Young-diagram inequalities for an SU(4) strip with three sites, one triangle and two squares per cell

For each n ∈ ℤ, the sites aₙ, bₙ and cₙ have four states (colours), P swaps two sites, and

H = Σₙ [P(aₙ, bₙ) + P(bₙ, cₙ) + P(aₙ, cₙ) + P(bₙ, bₙ₊₁) + P(cₙ, aₙ₊₁) + P(cₙ, aₙ₊₂)].

Bound the ground-state energy per cell, e, in exact rationals.

Bounds are rounded outwards (lower ones down, upper ones up), but values after ≈ are rounded to the nearest. The gap and percentages come from the printed bounds.

Averaged over n, let x = ⟨P(aₙ, bₙ) + P(bₙ, cₙ)⟩/2, y = ⟨P(aₙ, cₙ)⟩, z = ⟨P(bₙ, bₙ₊₁)⟩, u = ⟨P(cₙ, aₙ₊₁)⟩ and v = ⟨P(cₙ, aₙ₊₂)⟩, so that e = 2x + y + z + u + v. A block here is two groups of sites, with one coupling inside each and one between them. The sum P(A) of all swaps in a group equals Σ(column − row) over the boxes of its Young diagram, which has at most four rows and is written by row lengths. The swaps across are P(A; B) = P(A ∪ B) − P(A) − P(B), and α⊗β → γ gives the diagrams of A, B and A ∪ B. A block's lowest level, averaged over its images under the lattice's symmetries, is a linear inequality on the means, and a linear program combines these.

Single bonds give x ≥ −1, y ≥ −1, z ≥ −1, u ≥ −1 and v ≥ −1, so e ≥ −2 − 1 − 1 − 1 − 1 = −6. Such blocks of three or four gain nothing in x, y, z, u and v alone.

Blocks of five sites:
- P(a₁, b₁, a₂, a₃; c₁) is least for [211]⊗[1] → [2111], at −5 + 2 = −3, so x + y + u + v ≥ −3 (the last optimum had −4).
- P(b₁, a₂, c₂, b₃; b₂) is least for [211]⊗[1] → [2111], at −5 + 2 = −3, so x + z ≥ −3/2 (was −2).
Then e = (x + y + u + v) + (x + z) ≥ −3 − 3/2 = −9/2 = −4.5. An optimal point is x = −1/2, y = −1, z = −1, u = −1, v = −1/2. Such blocks of six gain nothing in x, y, z, u and v alone.

Bring in the uncoupled p = ⟨P(aₙ, aₙ₊₁) + P(cₙ, cₙ₊₁)⟩/2, q = ⟨P(aₙ, bₙ₊₁) + P(bₙ, cₙ₊₁)⟩/2 and r = ⟨P(aₙ, aₙ₊₂) + P(cₙ, cₙ₊₂)⟩/2, which must cancel in the end:
- 2P(a₁, c₁; b₁) − P(a₁, c₁) is least for [11]⊗[1] → [111], at 2(−3 + 1) − (−1) = −3, tied with [2]⊗[1] → [21], so 4x − y ≥ −3.
- P(a₁, c₁, b₂, c₂; b₁, a₂) is least for [211]⊗[2] → [2211], at −5 + 2 − 1 = −4, tied with [22]⊗[11] → [2211], [22]⊗[2] → [222] and [31]⊗[11] → [3111], so 3x + y + z + u + p + q ≥ −4.
- P(a₁, b₁, a₂, a₃, c₃; c₁) is least for [221]⊗[1] → [2211], at −5 + 2 = −3, tied with [311]⊗[1] → [3111], so x + y + u + v + r ≥ −3.
- 2P(a₁, b₂; b₁) − P(a₁, b₂) is least for [11]⊗[1] → [111], at 2(−3 + 1) − (−1) = −3, tied with [2]⊗[1] → [21], so 2x + 2z − q ≥ −3.
- 3P(a₁, a₂, a₃; c₁) − P(a₁, a₂, a₃) is least for [111]⊗[1] → [1111], at 3(−6 + 3) − (−3) = −6, tied with [21]⊗[1] → [211] and [3]⊗[1] → [31], so 3y + 3u + 3v − 2p − r ≥ −6.
- 2P(a₁, a₃; c₁) − P(a₁, a₃) is least for [11]⊗[1] → [111], at 2(−3 + 1) − (−1) = −3, tied with [2]⊗[1] → [21], so 2y + 2v − r ≥ −3.
Then e = (2/49)(4x − y) + (16/49)(3x + y + z + u + p + q) + (9/49)(x + y + u + v + r) + (1/49)(x + z) + (16/49)(2x + 2z − q) + (8/49)(3y + 3u + 3v − 2p − r) + (1/49)(2y + 2v − r) + (2/7)v ≥ −6/49 − 64/49 − 27/49 − 3/98 − 48/49 − 48/49 − 3/49 − 2/7 = −423/98 ≈ −4.3163. An optimal point is x = −44/49, y = −29/49, z = −59/98, u = −16/49, v = −1, p = 3/14, q = 0, r = −9/49.

Bring in the uncoupled t = ⟨P(bₙ, aₙ₊₂) + P(cₙ, bₙ₊₂)⟩/2, which must cancel in the end:
- P(a₁, b₁, a₂, b₃; c₁, b₂) is least for [211]⊗[2] → [2211], at −5 + 2 − 1 = −4, tied with [22]⊗[11] → [2211], [22]⊗[2] → [222] and [31]⊗[11] → [3111], so 2x + y + 2z + u + q + t ≥ −4.
- 3P(a₁, b₁, a₃; c₁) − P(a₁, b₁, a₃) is least for [111]⊗[1] → [1111], at 3(−6 + 3) − (−3) = −6, tied with [21]⊗[1] → [211] and [3]⊗[1] → [31], so 2x + 3y + 3v − r − t ≥ −6.
- P(b₁, a₂, c₂, b₃; c₁, b₂) is least for [211]⊗[2] → [2211], at −5 + 2 − 1 = −4, tied with [22]⊗[11] → [2211], [22]⊗[2] → [222] and [31]⊗[11] → [3111], so 3x + 2z + u + p + t ≥ −4.
- 2P(b₁, a₃; c₁) − P(b₁, a₃) is least for [11]⊗[1] → [111], at 2(−3 + 1) − (−1) = −3, tied with [2]⊗[1] → [21], so 2x + 2v − t ≥ −3.
Then e = (1/5)(3x + y + z + u + p + q) + (1/21)(2x + y + 2z + u + q + t) + (4/21)(x + y + u + v + r) + (1/35)(2x + 3y + 3v − r − t) + (11/105)(3x + 2z + u + p + t) + (26/105)(2x + 2z − q) + (13/105)(2x + 2v − t) + (16/105)(3y + 3u + 3v − 2p − r) + (1/105)(2y + 2v − r) ≥ −4/5 − 4/21 − 4/7 − 6/35 − 44/105 − 26/35 − 13/35 − 32/35 − 1/35 = −442/105 ≈ −4.2095. An optimal point is x = −67/105, y = −17/21, z = −17/21, u = −53/105, v = −17/21, p = −1/15, q = 11/105, r = −5/21, t = 11/105.

All two-group blocks of up to six among nine consecutive sites (ordered a₁, b₁, c₁, a₂, …), with 16 unknowns, give e ≥ −4.1226 from 14 inequalities, a separate certificate that is not printed. The uncoupled p, q, r and t were picked with hindsight, by trying subsets of the means in this program's certificate.

From above, take products of antisymmetrized blocks. A swap is −1 inside one, and between blocks its mean is the chance of equal colours. Periods of 1, 2, 3 and 4 cells were searched.
- Single sites, repeated every two cells: give colour 1 to a₁, a₂, colour 2 to b₁, c₂ and colour 3 to c₁, b₂. Then x = 0, y = 0, z = 0, u = 0 and v = 0, so e ≤ 0.
- Pairs, repeated every four cells: antisymmetrize a₁c₁ in colours {1, 2}, b₁b₂ in colours {3, 4}, a₂c₂ in colours {1, 2}, a₃c₃ in colours {3, 4}, b₃b₄ in colours {1, 2} and a₄c₄ in colours {3, 4}. Then x = 0, y = −1, z = (−2×1 + 2×0)/4 = −1/2, u = (2×1/2 + 2×0)/4 = 1/4 and v = 0, so e ≤ −5/4 = −1.25.
- Up to four sites, repeated every three cells: antisymmetrize a₁b₁c₁ in colours {1, 2, 3}, a₂b₂c₂ in colours {1, 2, 4} and a₃b₃c₃ in colours {1, 3, 4}. Then x = −1, y = −1, z = 2/9, u = 2/9 and v = 2/9, so e ≤ −7/3 ≈ −2.3333.

Numerically, weighted clusters of 8 sites certify e ≥ −3.860 (0.5 s for the best cluster tried), and a matrix-product state of bond dimension 32 certifies e ≤ −2.949 (26 s). The gap between the rational bounds −4.1226 (from all two-group blocks) and −7/3 is 1.79, about 40% of the best upper bound's depth below the infinite-temperature energy of 1.5.

The matrix-product state has x = −0.865, y = −0.823, z = −0.185, u = −0.182, v = −0.029, p = 0.301, q = 0.160, r = 0.169 and t = 0.219 (uncertified).

With coupling J on the v bonds, e = 2x + y + z + u + Jv. Leaving out the uncoupled pairs, the inequalities above give:

J | optimal x, y, z, u, v | e ≥
0 to 1 | −1, −1, −1/2, −1, 0 | −9/2
1 to 4 | −4/5, −1/5, −7/10, −1, −1 | −7/2 − J